Bounds on ground-state correlations in the ionic t–V model on a chain with triangles, four-rings and three sites per cell at n = 1/2

Spinless fermions move on an infinite one-dimensional lattice with sites A, B and C in each cell. Each cell's bonds, with the far end's cell offset in brackets, are of four types:
  α: A–B
  β: B–C, A–C(1)
  γ: A–B(1)
  δ: B–A(1)
Coordination numbers are 4 for A and B, and 2 for C.

  H = Σ_bonds [−t T_ij + V q_i q_j] + Σ_sites ε q_i,

with T_ij = c†_i c_j + h.c. and q_i = n_i − ½. Here t = 1 and V = 2; ε = −0.5 on A and B; ε = 0.5 on C. There are n = 1/2 fermions per site, or 3/2 per cell, and e is the ground-state energy per site. What can be proved about ⟨q(A0)⟩ and ⟨T(A0,B1)⟩ and about other local means, in any ground state averaged over the translations and point symmetries of H? Sites are named by position, so B1 is site B of cell 1.

Bounds and proved ranges are rounded outwards (lower ends down, upper ends up). Percentages and ratios come from the printed numbers.

The state's expectation values (moments) have the given density, and obey four more kinds of constraint. Minimizing and maximizing a mean over all symmetric moments that do so is a semidefinite program, whose dual certifies the range.

Positivity: ⟨O†O⟩ ≥ 0 for every O on one bond, and for all linear combinations of the following. Operators are taken from windows: those of radius 0 to 4, counted in bonds, around the site A0 hold 1, 5, 11, 17 and 23 sites. The largest supplies c_i. That of radius 2 supplies n_i; c†_i c_j; c_i c_j; q_i c_j. Here a pair i, j is a bond. Adjoints are included. Positivity is also imposed for all O on the sites A0 B0 C0 A1 B1 C1. These involve 779 moments and give e ≥ −1.0411.

Energy: a ground state lies below every trial state. Uncorrelated sites, filled at random so as to minimize just the on-site terms, have energy −5/24. A Hartree–Fock state in a quadrupled cell (densities that differ by up to 0.26 on equivalent sites) gives e ≤ −0.9690. Matrix-product states of bond dimension 16, 40 and 100 give e ≤ −0.9973, −1.0003 and −1.0010. So the moments' energy is held below −1.0010.

Stationarity: ⟨[H, O]⟩ = 0 for every number-conserving O. A search among O of low degree gave 22 independent equations with no new moments, raising the bound to −1.0395. An example follows.
O = c†_i c_j − h.c., with i = C1, j = B1, gives after merging equivalent terms
  −2⟨q(A1)⟩ + 2⟨q(C1)⟩ + ⟨T(A1,C1)⟩ + 2⟨T(B1,C1)⟩ + ⟨T(C1,A2)⟩ − ⟨T(A0,B1)⟩ − 2⟨q(A1) T(B1,C1)⟩ − 2⟨q(A2) T(B1,C1)⟩ = 0.
From the best trial state's unrounded means these terms are about −0.17, −0.34, −0.08, 1.10, −0.03, −0.19, −0.15 and −0.14, which cancel to two decimals. Without stationarity, the moments found at the lowest and highest ⟨q(A0)⟩ make it 0.69 and −0.72.

Stability: the state is a ground state of H − μN for some chemical potential μ, so ⟨O†[H − μN, O]⟩ ≥ 0. This is imposed for linear combinations of one-site operators from the window of radius 2. Since μ is unknown, they have to conserve N. For Hermitian O it is the sum rule ⟨[O, [H, O]]⟩ ≥ 0:
  O = q(A1) gives ⟨T(A1,B1)⟩ + ⟨T(A1,B2)⟩ + ⟨T(A1,C2)⟩ + ⟨T(B0,A1)⟩ ≥ 0.

The table has the proved ranges as constraints are added, and then as some are weakened again.
constraints | ⟨q(A0)⟩ | ⟨T(A0,B1)⟩ | seconds
single bonds and energy | −0.214 to 0.243 | −1.000 to 1.000 | <0.1
positivity and energy | −0.011 to 0.157 | −0.014 to 0.461 | 2
+ stationarity | 0.016 to 0.126 | 0.067 to 0.409 | 2
+ stability | 0.016 to 0.126 | 0.067 to 0.409 | 2
all four, with the mean-field ceiling −0.9690 | −0.008 to 0.137 | −0.004 to 0.492 | 2
no energy ceiling | −0.207 to 0.200 | −0.354 to 0.914 | 2
no energy ceiling and no stability | −0.229 to 0.213 | −0.890 to 0.914 | 3
For ⟨q(A0)⟩, stationarity narrows the range by 35%. With no ceiling it is 3.7 times as wide, and there stability cuts 7.9% of the range. For ⟨T(A0,B1)⟩, stationarity narrows the range by 28%. With no ceiling it is 3.7 times as wide, and there stability cuts 30% of the range.

With all constraints, the proved ranges are these, beside uncertified values.
mean | bonds apart | proved range | best trial state | mean field
⟨q(A0)⟩ | 0 | 0.016 to 0.126 | 0.086 | 0.099
⟨q(C0)⟩ | 0 | −0.251 to −0.032 | −0.172 | −0.198
⟨T(A0,B1)⟩ | 1 | 0.067 to 0.409 | 0.187 | 0.188
⟨T(B0,A1)⟩ | 1 | 0.213 to 0.627 | 0.460 | 0.458
⟨T(B0,C0)⟩ | 1 | 0.391 to 0.599 | 0.548 | 0.565
⟨T(A0,B0)⟩ | 1 | 0.101 to 0.575 | 0.336 | 0.344
⟨T(A0,C0)⟩ | 2 | −0.206 to 0.082 | −0.077 | −0.071
⟨T(A0,A2)⟩ | 2 | −0.264 to 0.083 | −0.135 | −0.134
⟨T(A0,A1)⟩ | 2 | −0.235 to 0.066 | −0.090 | −0.111
⟨q(B0) q(A1)⟩ | 1 | −0.162 to −0.021 | −0.086 | −0.055
⟨q(B0) q(C0)⟩ | 1 | −0.148 to −0.061 | −0.109 | −0.110
⟨q(A0) q(B0)⟩ | 1 | −0.133 to −0.003 | −0.063 | −0.026
⟨q(A0) q(B1)⟩ | 1 | −0.113 to 0.054 | −0.009 | 0.006
⟨q(C0) q(A1)⟩ | 2 | −0.075 to 0.098 | 0.003 | −0.015
⟨q(A0) q(A2)⟩ | 2 | −0.106 to 0.125 | 0.004 | −0.006
⟨q(A0) q(C0)⟩ | 2 | −0.044 to 0.045 | −0.006 | −0.020

The ranges prove, for instance, ⟨q(A0)⟩ > ⟨q(C0)⟩. They exclude none of the mean-field values. The energy itself is known to 4.9% of the 0.7927 gained over the uncorrelated sites: −1.0395 ≤ e ≤ −1.0010.